The one-dimensional exponential model of [He–He–H–H]²⁺

Four electrons on a continuous line repel by w(r) = exp(−r/3), in atomic units. Fixed nuclei of charges 2, 2, 1 and 1 at x = −3.25, −1.25, 1.25 and 3.25 attract each with v(x) = −2 exp(−|x + 3.25|/3) − 2 exp(−|x + 1.25|/3) − exp(−|x − 1.25|/3) − exp(−|x − 3.25|/3). E is the lowest singlet, and E′ the second singlet. Nuclear repulsion is not included.

Bounds, including those on v, orbital energies and Onsager's cost, are rounded outwards (lower ones down, upper ones up). Gaps and the percentage recovered come from the printed numbers.

Cutting the line at ±12 with Neumann conditions can only lower E, and v ≥ −0.183 outside. With one, two, three or four electrons out there, their repulsion dropped and the rest bounded as below, the energy is at least −7.557 − 0.183 = −7.740, −5.776 − 2 × 0.183 = −6.142, −3.230 − 3 × 0.183 = −3.779 or −4 × 0.183 = −0.732. So a lower bound for |x| < 12 holds on the whole line, up to −7.740.

At the nuclei, v(−3.25) = −2 − 2 exp(−2/3) − exp(−1.5) − exp(−13/6) = −3.365, v(−1.25) = −2 exp(−2/3) − 2 − exp(−5/6) − exp(−1.5) = −3.685, v(1.25) = −2 exp(−1.5) − 2 exp(−5/6) − 1 − exp(−2/3) = −2.829 and v(3.25) = −2 exp(−13/6) − 2 exp(−1.5) − exp(−2/3) − 1 = −2.189. Inside the cuts, orbitals 1 to 4 have energies of at least −3.230, −2.723, −2.349, −1.923. Dropping w gives E ≥ −2 × 3.230 − 2 × 2.723 = −11.906.

Onsager: w is positive definite, so the four electrons with countercharges 1.2, 1.3, 0.9 and 0.3 at −3.25, −1.25, 1.25 and 3.25 have energy ≥ 0, self-terms included. In place of their repulsion, v becomes −0.8 exp(−|x + 3.25|/3) − 0.7 exp(−|x + 1.25|/3) − 0.1 exp(−|x − 1.25|/3) − 0.7 exp(−|x − 3.25|/3), at a cost of ½(4 + 1.2² + 1.3² + 0.9² + 0.3²)w(0) + 1.83w(2) + 1.17w(2.5) + 1.47w(4.5) + 0.36w(6.5) ≤ 5.833. The new levels inside the cuts give E ≥ −2 × 1.104 − 2 × 0.850 − 5.833 = −9.741, recovering 71% of w's effect (about 3.04).

A preliminary trial state gives E ≤ −8.86. Bazley's inequality w ≥ P[P(w + c)⁻¹P]⁻¹P − c holds for any projection P and shift c > 0. If P keeps the orbital products with energy under the cutoff −8.86 + 6c, all others stay at or above −8.86, and a finite matrix gives the bound. Projected singly, the pairs in the orbitals (1,1,2,2), even or odd under exchange, would trade means for harmonic means:
pair | number | ⟨w⟩ | 1/⟨1/(w + 0.1)⟩ − 0.1
(1,1) even | 1 | 0.716 | 0.670
(1,2) odd | 3 | 0.585 − 0.100 ≈ 0.485 | 0.444
(1,2) even | 1 | 0.585 + 0.100 ≈ 0.685 | 0.627
(2,2) even | 1 | 0.556 | 0.452
First order is about −11.906 + 0.716 + 3 × 0.485 + 0.685 + 0.556 ≈ −8.494. The cutoff −8.26 keeps 140 singlets and gives −8.867. The best trial state's main configurations in the first eight orbitals have these uncertified weights.
orbitals | energy | in that matrix's lowest state | in the best trial state
(1,1,2,2) | −2 × 3.230 − 2 × 2.723 = −11.906 | 0.4694 | 0.4677
(1,1,2,4) | −2 × 3.230 − 2.723 − 1.923 = −11.106 | 0.2044 | 0.2047
(1,1,2,3) | −2 × 3.230 − 2.723 − 2.349 = −11.532 | 0.1822 | 0.1824
(1,2,2,3) | −3.230 − 2 × 2.723 − 2.349 = −11.025 | 0.0759 | 0.0759
(1,1,3,3) | −2 × 3.230 − 2 × 2.349 = −11.158 | 0.0122 | 0.0122
(1,2,3,3) | −3.230 − 2.723 − 2 × 2.349 = −10.651 | 0.0111 | 0.0114
(1,2,3,4) | −3.230 − 2.723 − 2.349 − 1.923 = −10.225 | 0.0075 | 0.0076
all others | – | 0.0373 | 0.0381

Rayleigh–Ritz with walls at ±12 gives upper bounds, and gaps are relative to w's effect, 3.04.
c | cutoff | Neumann states | lower | upper | gap | time
0.1 | −8.26 | 140 | −8.8662 | −8.8614 | 0.16% | 80 ms
0.3 | −7.06 | 413 | −8.8641 | −8.8619 | 0.072% | 0.18 s
0.5 | −5.86 | 1010 | −8.8633 | −8.8620 | 0.043% | 0.63 s
So −8.8633 ≤ E ≤ −8.8620. The trial state has ⟨Σw⟩ ≈ 2.64 and largest natural occupations 1.987, 1.857, 0.140, 0.013, with 1.34, 1.30, 0.99 and 0.37 electrons nearest to x = −3.25, −1.25, 1.25 and 3.25.

The same method encloses the other state.
state | bound without w (inside the cuts) | main orbitals and weight | lower | upper | minus E
second singlet | −11.532 | (1,1,2,3), 20% | −8.5309 | −8.5296 | [0.3311, 0.3337]

Moving the four nuclei gives:
spacings | nuclear repulsion | that plus E | E′ − E
1, 1.5, 1 | 5w(1) + 2w(1.5) + 4w(2.5) + 2w(3.5) = 7.1569 | [−3.6566, −3.6547] | [0.5576, 0.5614]
1.5, 2, 1.5 | 5w(1.5) + 2w(2) + 4w(3.5) + 2w(5) = 5.6829 | [−4.1037, −4.1010] | [0.4284, 0.4336]
2, 2.5, 2 | 5w(2) + 2w(2.5) + 4w(4.5) + 2w(6.5) = 4.55792 | [−4.3054, −4.3040] | [0.3311, 0.3337]
2.5, 3, 2.5 | 5w(2.5) + 2w(3) + 4w(5.5) + 2w(8) = 3.6872 | [−4.3974, −4.3955] | [0.2590, 0.2639]
3.5, 4, 3.5 | 5w(3.5) + 2w(4) + 4w(7.5) + 2w(11) = 2.4637 | [−4.4507, −4.4483] | [0.1480, 0.1534]
The total falls at each step outwards.